Building a superpotential for the Gaussian well, one function at a time

In the continuum in three dimensions, H = −∇² + V(r) (ħ = 1, mass ½), with V(r) = −25e^(−r²). Bound the lowest level E with ℓ = 0 and with ℓ = 1 by factorizing H. Errors are relative to the binding energy.

Bounds are rounded outwards (lower ones down, upper ones up). Errors come from the printed numbers, unless stated otherwise.

For ℓ = 0 and any φ(r), let A = d/dr − 1/r + φ. On reduced radial functions H = A†A + L, where L = V + φ′ + 2φ/r − φ², so E ≥ inf L (Barta), as A†A ≥ 0. If the solution of Au = 0 has a finite norm and energy, it gives the upper bound ⟨L⟩. Maximizing inf L is a convex problem. Of 27 candidate terms, each step adds the one that does best and can be rounded and proved in interval arithmetic, with near ties going to the shorter formula. A few of the others, picked by rank, are compared with it, using unrounded and uncertified optima. The tables give each step's bounds, L at a few radii, and the time to round and prove the lower bound. Errors are measured from the middle of the node count's interval.

1. Alone, r e^(−0.25r²) leaves an error of 1.0%. Using r e^(−0.5r) instead would make it 3.7 times as large, and using r/(4 + r²) instead would make it 7.8 times as large. With φ = 4.305r e^(−0.25r²), L = 12.915e^(−0.25r²) − 2.1525r²e^(−0.25r²) − 18.533025r²e^(−0.5r²) − 25e^(−r²) ≥ −12.09, tightest at r ≈ 0 and 1.1.
2. Adding r/√(1 + r²) removes 91% of the error. That gain would be 95% as large with r/(1 + r²), 70% with a constant and 46% with 1/r. With φ = 3.6r e^(−0.25r²) + 0.749r/√(1 + r²), L = 2.247/√(1 + r²) − 0.561001r²/(1 + r²) − 0.749r²/(1 + r²)^(3/2) + 10.8e^(−0.25r²) − 1.8r²e^(−0.25r²) − 5.3928r²e^(−0.25r²)/√(1 + r²) − 12.96r²e^(−0.5r²) − 25e^(−r²) ≥ −11.976, tightest at r ≈ 0.47 and 0.95. Here u = r exp(7.2e^(−0.25r²) − 0.749√(1 + r²)).
3. Adding r/√(0.25 + r²) removes 28% of the error. That gain would be 85% as large with r e^(−4r²), under 1% with 1/√r and under 1% with a constant. With φ = 3.4r e^(−0.25r²) + 1.022r/√(1 + r²) − 0.0398r/√(0.25 + r²), φ′ = 1.7(2 − r²)e^(−0.25r²) + 1.022/(1 + r²)^(3/2) − 0.0796/(1 + 4r²)^(3/2) and L ≥ −11.973, tightest at r ≈ 0, 0.55 and 0.91.
4. Adding r/(0.25 + r²) removes 63% of the error. That gain would be 72% as large with r e^(−0.5r). With φ = 2.6r e^(−0.25r²) + 2.5r/√(1 + r²) − 0.5976r/√(0.25 + r²) + 0.1102r/(0.25 + r²), φ′ = 1.3(2 − r²)e^(−0.25r²) + 2.5/(1 + r²)^(3/2) − 1.1952/(1 + 4r²)^(3/2) − 0.4408(1 + 2r)(2r − 1)/(1 + 4r²)² and L ≥ −11.9681, tightest at r ≈ 0.24, 0.61 and 1.1.

A validated node count gives −11.965185 < E < −11.965184.
step | lower | error | upper | error | L(0.09) | L(0.32) | L(0.56) | L(0.86) | L(1) | time
1 | −12.09 | 1.0% | u ∉ L² | – | −12.08 | −12.00 | −11.92 | −11.99 | −12.06 | 20 ms
2 | −11.976 | 0.090% | −11.96444 | 0.0062% | −11.955 | −11.971 | −11.975 | −11.974 | −11.975 | 40 ms
3 | −11.973 | 0.065% | −11.96462 | 0.0047% | −11.9718 | −11.9701 | −11.9730 | −11.9726 | −11.9710 | 90 ms
4 | −11.9681 | 0.024% | −11.96508 | 0.00087% | −11.9649 | −11.9675 | −11.9678 | −11.9648 | −11.9656 | 0.1 s

Refitting without one term multiplies the final unrounded error by 330 (r e^(−0.25r²)), 4.3 (r/√(1 + r²)), 2.9 (r/√(0.25 + r²)) and 2.8 (r/(0.25 + r²)). At step 2 the dual optimum (uncertified), the lowest-energy distribution that these terms can't rule out, puts probabilities 0.705 and 0.295 at r ≈ 0.440 and 0.962. Its ⟨r⟩ ≈ 0.594 and ⟨V⟩ ≈ −17.4 compare with the true 0.588 and −17.4.

For ℓ = 1, L = V + φ′ + 4φ/r − φ².

1. Alone, r e^(−0.25r²) leaves an error of 9.5%. Using r e^(−0.5r) instead would make it 2.2 times as large, and using r/(1 + r²) instead would make it 3.1 times as large. With φ = 3.94r e^(−0.25r²), L = 19.7e^(−0.25r²) − 1.97r²e^(−0.25r²) − 15.5236r²e^(−0.5r²) − 25e^(−r²) ≥ −5.3, tightest at r ≈ 0 and 1.5.
2. Adding r/(1 + r²) removes 92% of the error. That gain would be 99.9% as large with r e^(−r²). With φ = 3.47r e^(−0.25r²) + 0.605r/(1 + r²), L = 3.025/(1 + r²) − 1.576025r²/(1 + r²)² + 17.35e^(−0.25r²) − 1.735r²e^(−0.25r²) − 4.1987r²e^(−0.25r²)/(1 + r²) − 12.0409r²e^(−0.5r²) − 25e^(−r²) ≥ −4.877, tightest at r ≈ 0.65 and 1.3.
3. Adding r e^(−4r²) removes 23% of the error. That gain would be 66% as large with r/(0.25 + r²). With φ = 3.4r e^(−0.25r²) + 0.709r/(1 + r²) − 0.08r e^(−4r²), φ′ = 1.7(2 − r²)e^(−0.25r²) − 0.709(1 + r)(r − 1)/(1 + r²)² + 0.08(8r² − 1)e^(−4r²) and L ≥ −4.868, tightest at r ≈ 0.73.

A validated node count gives −4.8387 < E < −4.8386.
step | lower | error | upper | error | L(0.2) | L(0.55) | L(0.84) | L(1.2) | L(2) | time
1 | −5.3 | 9.5% | u ∉ L² | – | −5.20 | −4.80 | −4.69 | −5.04 | −4.51 | 10 ms
2 | −4.877 | 0.79% | u ∉ L² | – | −4.693 | −4.868 | −4.862 | −4.872 | −4.029 | 40 ms
3 | −4.868 | 0.61% | u ∉ L² | – | −4.853 | −4.863 | −4.866 | −4.866 | −3.981 | 70 ms

At step 2 the dual optimum (uncertified), the lowest-energy distribution that these terms can't rule out, puts probabilities 0.625 and 0.375 at r ≈ 0.644 and 1.29. Its ⟨r⟩ ≈ 0.886 and ⟨V⟩ ≈ −12.1 compare with the true 0.882 and −12.2.